Contact forces on a line: energy bounds for AAB, AAC and AABC with masses 1 : 1 : 6

Particles on a continuous line, at zero total momentum, have H = Σpᵢ²/2mᵢ − Σgᵢⱼ δ(xᵢ − xⱼ), with ħ = 1, masses m_A = 1, m_B = 1 and m_C = 6, and couplings g_AA = −1, g_AB = 4, g_AC = 1 and g_BC = 0. Like particles are bosons. Bound the bottom E of the spectrum of AAB, AAC and AABC, and test its stability.

Bounds given as decimals are rounded outwards (lower ones down, upper ones up), and decimal values of ε down. Percentages come from the printed numbers.

Pairs. If the kinetic energy is shared out as Σaᵢⱼpᵢⱼ², with pᵢⱼ conjugate to xᵢ − xⱼ, each attractive pair contributes at least −g²/4a. With μ the reduced mass, the naive a = 1/[2μ(N − 1)], for N particles, drops the pairs' overall motion, and Hall and Post's a = (mᵢ + mⱼ)/(2μΣm) does not. Their optimized version also mixes spectators' momenta into each pᵢⱼ (particles are numbered alphabetically). Percentages are gaps to the best upper bound, relative to its size.
For AAB, the attractive pairs AB get a = 1/2 and E ≥ 2 × (−8) = −16 (123%), or a = 2/3 and E ≥ 2 × (−6) = −12 (67%). With p₁₃ = (p₁ − p₃)/2 − (19/82)p₂, the shares can be a = 0.9325, rounded down, and E ≥ −8.580 (19%).
For AAC, the attractive pairs AC get a = 7/24 and E ≥ 2 × (−6/7) = −12/7 (217%), or a = 49/96 and E ≥ 2 × (−24/49) = −48/49 (81%). With p₁₃ = (p₁ − p₃)/2 − (161/376)p₂, the shares can be a = 0.58032, rounded down, and E ≥ −0.8616 (59%).
For AABC, the attractive pairs AB and AC get a = (1/3, 7/36) and E ≥ 2 × (−12) + 2 × (−9/7) = −186/7 (197%), or a = (2/9, 49/108) and E ≥ 2 × (−18) + 2 × (−27/49) = −1818/49 (314%). With p₁₃ = (p₁ − p₃)/2 − (53/264)p₂ − (7/264)p₄ and p₁₄ = (p₁ − p₄)/2 − (7/356)p₂ + (39/356)p₃, the shares can be a = (0.87823, 0.25426), rounded down, and E ≥ −11.076 (24%).

Orderings. Cut space into the orderings of the particles, and split each contact's g into shares y and y′ for the two orderings that meet there. In one ordering, give the particles numbers u that step up by y from left to right. Completing the squares |∂ᵢΨ + 2mᵢuᵢΨ|², with Σmu shifted to 0, absorbs those shares and leaves the energy ε = −2[Σmu² − (Σmu)²/Σm], so E ≥ min ε. One choice is y = g/2. Another is Barta's, 2mᵢuᵢ = −∂ᵢ ln ψ for ψ = exp(−Σκᵢⱼ|xᵢ − xⱼ|) with κ = μg, and then ε is ψ's local energy. Mirror images are counted together.
For AAB, κ = −1/2 (AA) and 2 (AB).
ordering | ε for y = g/2 | 2mu from ψ | its ε
AAB | −13/3 | −3/2, −5/2, 4 | −49/4
ABA | −16 | −3/2, 0, 3/2 | −9/4
Halving is limited by ABA, where u = (0, 2, 4) and E ≥ −2[20 − 6²/3] = −16 (123%). Barta's choice is limited by AAB, and gives E ≥ −49/4 (70%).
For AAC, κ = −1/2 (AA) and 6/7 (AC).
ordering | ε for y = g/2 | 2mu from ψ | its ε
AAC | −7/16 | −5/14, −19/14, 12/7 | −1.2296
ACA | −1 | −5/14, 0, 5/14 | −0.1276
Halving is limited by ACA, where u = (0, 1/2, 1) and E ≥ −2[5/2 − 4²/8] = −1 (85%). Barta's choice is limited by AAC, and gives E ≥ −1.2296 (127%).
For AABC, κ = −1/2 (AA), 2 (AB), 6/7 (AC) and 0 (BC).
ordering | ε for y = g/2 | 2mu from ψ | its ε
AABC | −88/9 | −33/14, −47/14, 4, 12/7 | −16.659
AACB | −4/9 | −33/14, −47/14, 12/7, 4 | −16.659
ABAC | −41 | −33/14, 0, 9/14, 12/7 | −3.230
ABCA | −8 | −33/14, 0, 0, 33/14 | −5.557
ACAB | −109/9 | −33/14, 0, −23/14, 4 | −12.128
BAAC | −64/9 | −4, 23/14, 9/14, 12/7 | −9.802
Halving is limited by ABAC, where u = (0, 2, 4, 9/2) and E ≥ −2[283/2 − 33²/9] = −41 (358%). Barta's choice is limited by AABC, and gives E ≥ −16.659 (86%).

Best shares. Maximizing min ε, with y + y′ ≥ g at each contact, is a convex problem, whose solution is rounded here. The last column compares its multipliers with the orderings' probabilities in the best one-term trial state, each rounded so that they add up to 1. For AAB:
ordering | y | ε | probability
AAB | −0.5, 2.61 | −7.677 | 0.638 / 0.526
ABA | 1.39, 1.39 | −7.729 | 0.362 / 0.474
So E ≥ −7.729, and with six decimals in y, E ≥ −7.696 (7.1%, 0.04 s).
For AAC:
ordering | y | ε | probability
AAC | −0.5, 0.6 | −0.6175 | 0.598 / 0.423
ACA | 0.4, 0.4 | −0.6400 | 0.402 / 0.577
So E ≥ −0.6400, and with six decimals in y, E ≥ −0.6265 (16%, 0.01 s).
For AABC:
ordering | y | ε | probability
AABC | −0.5, 2.77, −1.28 | −9.358 | 0.185 / 0.144
AACB | −0.5, 1.49, 1.28 | −9.358 | 0.104 / 0.085
ABAC | 1.33, 1.23, −0.42 | −9.402 | 0.172 / 0.246
ABCA | 1.64, 0, 1.42 | −9.402 | 0.201 / 0.210
ACAB | 0.98, −0.49, 2.36 | −9.360 | 0.178 / 0.145
BAAC | 2.67, −0.5, 0.02 | −9.389 | 0.160 / 0.170
So E ≥ −9.402, and with six decimals in y, E ≥ −9.380 (4.7%, 0.03 s).

Upper bounds. The state exp(−Σ c × gap between neighbours) is continuous if each rate c depends only on the two groups that the gap separates, and an ordering then has weight Π1/c, as does its mirror image.
For AAB, ψ has c = 3/2 (A|AB) and 4 (B|AA), and the weighted mean of its ε gives E ≤ −183/28. Rates (2, 3.6) give −7.073, and a sum of six such terms gives −7.186 (0.3 s).
For AAC, ψ has c = 5/14 (A|AC) and 12/7 (C|AA), and the weighted mean of its unrounded ε gives E ≤ −0.4516. Rates (0.55, 1.5) give −0.5277, and a sum of six such terms gives −0.5406 (0.2 s).
For AABC, ψ has c = 33/14 (A|ABC), 4 (B|AAC), 12/7 (C|AAB), 40/7 (AA|BC) and 33/14 (AB|AC), and the weighted mean of its unrounded ε gives E ≤ −8.415. Rates (2.7, 3.9, 2.3, 5.3, 3.1) give −8.825, and a sum of six such terms gives −8.960 (2.1 s).

Result. The same method bounds the fragments, whose energies are the break-up thresholds. For AAB, −7.696 ≤ E ≤ −7.186. The thresholds obey E(AB) ≥ −4 and E(AA) ≥ 0, so AAB is stable by at least 3.1. For AAC, −0.6265 ≤ E ≤ −0.5406. The thresholds obey E(AC) ≥ −3/7 and E(AA) ≥ 0, so AAC is stable by at least 0.11. For AABC, −9.380 ≤ E ≤ −8.960. The thresholds obey E(AAB) ≥ −7.696, E(ABC) ≥ −4.682, E(AC) + E(AB) ≥ −4.429 and E(AAC) ≥ −0.627, and the rest are no lower than the last, so AABC is stable by at least 1.2.